Error bounds on the quadrupole moment Θ_xx of FSN

FSN lies in the yz plane, with z pointing from S to N and F on the +y side. It has F–S = 1.69 Å, S–N = 1.46 Å and ∠FSN = 117°. Ĥ is the Coulomb Hamiltonian of 14 electrons (18 more are frozen) in 10 orbitals: 9a′² 10a′² 2a″² 11a′² 12a′² 3a″² 13a′² of Hartree–Fock (RHF) in cc-pVDZ, and the 3 virtual combinations closest to the STO-3G space. Its rounded integrals define a finite-basis problem, not the continuum one. Energies are in mEh, with totals counted from E(RHF) = −551.319 Eh. The Fock levels are 9a′ −863 (49% on S), 10a′ −680 (59% on F), 2a″ −670 (83% on F), 11a′ −654 (54% on F), 12a′ −550 (51% on N), 3a″ −512 (52% on S), 13a′ −460 (65% on N), 4a″ 112 (65% on N), 14a′ 219 (60% on S) and 15a′ 537 (58% on S). Percentages are uncertified weights of orbitals on atoms and, below, of vectors in excitations i → a of the RHF determinant (only the largest are listed).

ψ is the lowest of 2528 ¹A′ states (in Cs), and A is the quadrupole moment Θ_xx, ½Σq(3x² − r²) over all charges q, about the centre of nuclear charge (in ea₀²). Operators are projected on these states. Enclose ⟨A⟩ in ψ from the means E, a and standard deviations σ, Δ of Ĥ, A in trial states φ: configuration interaction truncated by excitation rank. A sharp floor under the second level may be used. Bounds are rounded outwards. Widths are taken from the printed bounds; other table entries, intermediate steps and diagnostics use unrounded values.

As an exception, ratios quoted in the text come from the printed numbers. Bounds on sin θ are rounded up, and the worst-case cos θ down.

The one-electron matrix of A has the rounded eigenvalues −1.38, 0.38, 1.28, 1.64, 2.61, 2.81, 3.66, 3.83, 4.1, 5.57, and the nuclei and frozen electrons add −35.01. Filling the unrounded ones from either end with 7 pairs gives A₋ = −13.1 ≤ A ≤ A₊ = 13.5. Shell by shell, RHF gives −35.010 (nuclei and frozen electrons) + 2×2.539 (9a′) + 2×3.099 (10a′) + 2×2.031 (2a″) + 2×3.993 (11a′) + 2×3.694 (12a′) + 2×0.264 (3a″) + 2×3.383 (13a′) ≈ 3.00. The determinant's Δ² = 2×1.47² (3a″ → 4a″) + 2×1.32² (9a′ → 14a′) + 2×1.05² (11a′ → 15a′) + 2×0.910² (2a″ → 4a″) + 2×0.786² (12a′ → 15a′) + 2×0.784² (10a′ → 14a′) + … ≈ 4.00², and its σ² = 370² is 11% 3a″ 13a′ → 4a″ 14a′, 11% 3a″² → 4a″² and 11% 12a′ 3a″ → 4a″ 15a′. The second ¹A′ level (44% 3a″ → 4a″), rounded down, is β = 183. A verified Cholesky factorization of Ĥ − β plus a rank-one term proves that only ψ lies below it (this step needs the whole matrix, and is not timed below).

Write ψ = φ cos θ + χ sin θ, with χ ⊥ φ. Any admixture of levels above β adds to the spread of φ's energy, so (Temple, Eckart) tan θ ≤ σ/(β − E), which for CISD is 141.7/(183 + 96.5): at worst, sin θ = 0.4522 and cos θ = 0.8919. If B ⪰ 0 has mean b in φ, Cauchy–Schwarz gives ⟨B⟩ ≥ ⟨ψ|B|φ⟩²/b ≥ (b cos θ − Δ sin θ)²/b for a positive bracket (Weinhold). Here a = 2.92 and Δ = 3.560. For B = A + 13.1 the bracket is 16.02×0.8919 − 3.560×0.4522 = 12.68, so ⟨A⟩ ≥ −13.1 + 12.68²/16.02 ≈ −3.1. For B = 13.5 − A the bracket is 10.58×0.8919 − 3.560×0.4522 = 7.83, so ⟨A⟩ ≤ 13.5 − 7.83²/10.58 ≈ 7.8.

The same steps for each trial state, with the milliseconds taken to find it, give:
φ | dimension | ms | E | σ | a | Δ | sin θ ≤ | lower | upper
RHF | 1 | <0.1 | 0.0 | 370 | 3.00 | 4.00 | 0.897 | −12.4 | 13.4
CISD | 136 | 1 | −96.5 | 142 | 2.92 | 3.56 | 0.453 | −3.1 | 7.8
CISDT | 604 | 15 | −100.1 | 110 | 2.91 | 3.52 | 0.362 | −1.5 | 6.6
CISDTQ | 1528 | 320 | −105.3 | 27.5 | 2.89 | 3.46 | 0.0949 | 2.1 | 3.7
CISDTQ5 | 2268 | 1200 | −105.5 | 12.0 | 2.90 | 3.46 | 0.0417 | 2.58 | 3.20

Every interval contains the RHF value, 2.998, so the direction of the correlation shift is not decided. ⟨A⟩ is positive, as CISDTQ is the first to prove. The width at CISDTQ5 is 6.0 times 0.103, the distance from RHF's 2.998 to the uncertified true 2.895.

Diagonalization (uncertified) gives E₀ = −105.53 and ⟨A⟩ = 2.895, and locates the slack. For some of the trial states, the table compares the bound on sin θ that an exact E₀ would allow with the true value, and then shows what the error χ is made of and how much it changes ⟨A⟩:
φ | E − E₀ | Eckart's √((E − E₀)/(β − E₀)) | true sin θ | χ | unsigned cosine of χ and (A − a)φ | linear term, sin 2θ ⟨χ, Aφ⟩ | ⟨A⟩ − a
CISD | 9.1 | 0.18 | 0.075 | 45% quadruples | 0.036 | −0.019 | −0.025
CISDT | 5.4 | 0.14 | 0.055 | 83% quadruples | 0.036 | −0.014 | −0.014
CISDTQ | 0.24 | 0.029 | 0.0093 | 76% 5-fold excitations | 0.021 | 0.0013 | 0.0012
CISDTQ5 | 0.046 | 0.013 | 0.0039 | 97% 6-fold excitations | 0.018 | −0.00049 | −0.00052

At CISDT, the bound on sin θ is 6.6 times the truth: it allows for an error only 289 above E₀, while the root-mean-square excitation is 2000. For CISDT, (A − a)φ is 86% singles and χ mainly quadruples, and taking the two as parallel overstates the linear term 28-fold.

With CISDTQ5's sin θ ≤ 0.0417, other observables are bounded too:
observable | range | RHF | a | Δ | lower | upper
inverse-distance sum at S, Σ1/r over the active electrons, with r measured from the S nucleus (in a₀⁻¹) | [5.22, 7.94] | 6.159 | 6.186 | 0.377 | 6.153 | 6.221
dipole moment μ_y, Σqy over all charges q, about the centre of nuclear charge (in D) | [−12.4, 37.5] | −1.94 | −1.88 | 4.04 | −2.24 | −1.48

Varying F–S, with new orbitals, CISDTQ5 gives:
F–S | β − E | σ | sin θ ≤ | range | a | Δ | lower | upper
1.50 Å | 323 | 9.26 | 0.0287 | [−12.5, 12.3] | 2.70 | 3.29 | 2.49 | 2.90
1.69 Å | 288 | 12.0 | 0.0417 | [−13.1, 13.5] | 2.90 | 3.46 | 2.58 | 3.20
2.00 Å | 229 | 16.1 | 0.0702 | [−15.4, 15.4] | 3.3 | 3.73 | 2.7 | 4.0
2.30 Å | 173 | 18.6 | 0.108 | [−18.6, 17.3] | 3.9 | 4.03 | 2.8 | 5.0
2.70 Å | 112 | 20.2 | 0.178 | [−24.3, 20.1] | 4.8 | 4.56 | 2.3 | 6.9